Ten strictly correlated electrons in a dome-shaped dot with an exponential core

In the continuous plane, ten electrons have a density ρ that is the sum of a part ∝ exp(−2r), holding 1, and a part ∝ (1 − r²/16) for r < 4, holding 9. Pairs at distance d repel with w = 1/d − 1/√(d² + 16). V is the least mean repulsion of any plan, a joint distribution of the 10 positions with density ρ.

Bounds on V are rounded outwards (lower ones down, upper ones up), and percentages come from the printed numbers unless stated otherwise.

A first bound uses only ∫r²ρ = 1·1.5 + 9·(16/3) = 49.5. As Σ_{i<j} d² = 10Σ|r_i|² − |Σr_i|², the mean d² of the 45 pairs is at most (2/9)·49.5 = 11, and since w is falling and convex in d², V is at least 45 times w at that d²: V ≥ 4.90.

Upper bounds. The mean number N(r) within r is 1, 2, … at r = 0.722, 1.12, 1.45, 1.76, 2.04, 2.32, 2.61, 2.91, 3.27. Cut ρ into 2000 thin annuli of equal weight, deal them into 200 equally likely configurations, optimize each one's angles and rotate it at random. Placing electrons at N(r) = t, 1 + t, 2 + t, … for 0 < t < 1 gives V ≤ 8.2690, the zigzag t, 2 − t, 2 + t, 4 − t, 4 + t, … gives 8.2088, and annealing the deal gives 8.1898 (8 s).

Lower bounds. Suppose w ≥ g = u(r) + u(r′) + Σ_{l≤L} K_l(r, r′) cos lθ at all radii and mutual angles θ, where each kernel K_l is positive semidefinite. Summed over all pairs and self-pairs, its term is a sum of squared multipole moments, which average at least those of ρ (zero for l > 0). So V ≥ 9∫ρu + ½∬ρρK₀ − ½Σ∫ρK_l(r, r). A semidefinite program finds g in 18 radial splines, and interval arithmetic checks it everywhere, lowering it slightly where needed. Gaps to the best plan are relative to its repulsion:
L | unknowns | V ≥ | gap | time | g at r = r′ = 2
0 | 171 | 4.5659 | 44% | 4 s | 0.0732
1 | 342 | 6.8555 | 16% | 7 s | 0.1470 + 0.1098 cos θ
2 | 513 | 7.7432 | 5.5% | 5 s | 0.2008 + 0.1886 cos θ + 0.0610 cos 2θ
3 | 684 | 8.0697 | 1.5% | 7 s | 0.2370 + 0.2442 cos θ + 0.1015 cos 2θ + 0.0320 cos 3θ
4 | 855 | 8.1571 | 0.40% | 9 s | 0.2571 + 0.2740 cos θ + 0.1258 cos 2θ + 0.0488 cos 3θ + 0.0130 cos 4θ
6 | 1197 | 8.1718 | 0.22% | 11 s | 0.2660 + 0.2882 cos θ + 0.1369 cos 2θ + 0.0580 cos 3θ + 0.0193 cos 4θ + 0.0043 cos 5θ + 0.0001 cos 6θ
8 | 1539 | 8.1721 | 0.22% | 15 s | 0.2660 + 0.2885 cos θ + 0.1370 cos 2θ + 0.0582 cos 3θ + 0.0193 cos 4θ + 0.0044 cos 5θ + 0.0001 cos 6θ + 0.0001 cos 7θ + 0.0001 cos 8θ

So 8.1721 ≤ V ≤ 8.1898. What follows is uncertified. In the best plan, multipole fluctuations account for 4% of the unrounded gap (l = 0), 8% (l = 1), 15% (l = 2), 9% (l = 3) and 3% (l = 4). The rest is any other l, w − g on the plan's pairs, and discretization.

The bound's derivative approximates the Kantorovich potential v = δV/δρ; a trap −v would balance the repulsion. The last three columns are averages over the best plan, for an electron at r and for the count within r:
r | N(r) | ρ | v − v(3.7) | outward force | distance to nearest neighbour | count's variance
0.28 | 0.20 | 0.72 | 2.37 | 0.29 | 1.4 | 0.16
0.53 | 0.60 | 0.57 | 2.26 | 0.50 | 1.4 | 0.24
0.96 | 1.58 | 0.43 | 1.99 | 0.73 | 1.4 | 0.30
1.3 | 2.53 | 0.37 | 1.73 | 0.79 | 1.5 | 0.37
1.6 | 3.48 | 0.33 | 1.48 | 0.82 | 1.6 | 0.26
1.9 | 4.50 | 0.29 | 1.22 | 0.88 | 1.6 | 0.71
2.2 | 5.56 | 0.26 | 0.962 | 0.83 | 1.7 | 0.44
2.5 | 6.62 | 0.22 | 0.722 | 0.76 | 1.8 | 0.43
2.7 | 7.30 | 0.20 | 0.574 | 0.72 | 1.9 | 0.64
3.1 | 8.55 | 0.14 | 0.311 | 0.61 | 2.0 | 0.68
3.4 | 9.30 | 0.10 | 0.144 | 0.52 | 2.2 | 0.33
3.7 | 9.81 | 0.052 | 0 | 0.45 | 2.3 | 0.16

How closely the rounded series for g follow w at r = r′ = 2:
θ | w | L = 1 | L = 2 | L = 4 | L = 8
15° | 1.6674 | 0.2531 | 0.4358 | 0.6717 | 0.7152
30° | 0.7239 | 0.2421 | 0.3946 | 0.5508 | 0.5707
45° | 0.4198 | 0.2246 | 0.3342 | 0.4033 | 0.4066
60° | 0.2764 | 0.2019 | 0.2646 | 0.2759 | 0.2762
75° | 0.1971 | 0.1754 | 0.1968 | 0.1911 | 0.1946
90° | 0.1494 | 0.1470 | 0.1398 | 0.1443 | 0.1483
105° | 0.1193 | 0.1186 | 0.0992 | 0.1182 | 0.1193
120° | 0.0997 | 0.0921 | 0.0760 | 0.0995 | 0.0996
150° | 0.0790 | 0.0519 | 0.0680 | 0.0762 | 0.0787
180° | 0.0732 | 0.0372 | 0.0732 | 0.0731 | 0.0713

Each program's dual is a relaxed pair distribution. In any plan 10 + 2⟨Σ_{i<j} cos lθ⟩ is a mean square, but these distributions need to keep it nonnegative only for l ≤ L:
l | L = 1 | L = 2 | L = 4 | L = 8 | plan
1 | 0.7 | 0.1 | 0.2 | 0.2 | 0.1
2 | −74 | 1.8 | 0.3 | 0.3 | 0.3
3 | 35 | −62 | 4 | 4 | 2.7
4 | 81 | 41 | 4 | 5 | 5
5 | −26 | 14 | −21 | 0.8 | 1.2
6 | −44 | 60 | 59 | 18 | 19

Some of the plan's configurations, as radii and angles from the outermost, with their repulsion before rounding:
3.4 at 0°, 3.2 at 139°, 2.9 at 281°, 2.7 at 210°, 1.8 at 95°, 1.8 at 39°, 1.6 at 327°, 1.4 at 166°, 1.2 at 250°, 0.20 at 49°: repulsion 8.11
3.6 at 0°, 3.1 at 147°, 2.9 at 278°, 2.6 at 212°, 1.9 at 97°, 1.9 at 41°, 1.7 at 329°, 1.2 at 165°, 1.1 at 254°, 0.36 at 42°: repulsion 8.15
3.7 at 0°, 3.1 at 154°, 2.7 at 281°, 2.5 at 218°, 2.1 at 45°, 2.0 at 101°, 1.7 at 334°, 1.2 at 166°, 0.95 at 259°, 0.48 at 50°: repulsion 8.13
3.9 at 0°, 3.1 at 165°, 2.5 at 288°, 2.3 at 227°, 2.2 at 51°, 2.1 at 109°, 1.6 at 345°, 1.2 at 172°, 0.81 at 268°, 0.58 at 64°: repulsion 8.08
3.9 at 0°, 2.6 at 130°, 2.5 at 277°, 2.5 at 76°, 2.5 at 225°, 1.7 at 177°, 1.7 at 326°, 1.6 at 27°, 0.68 at 101°, 0.63 at 258°: repulsion 8.22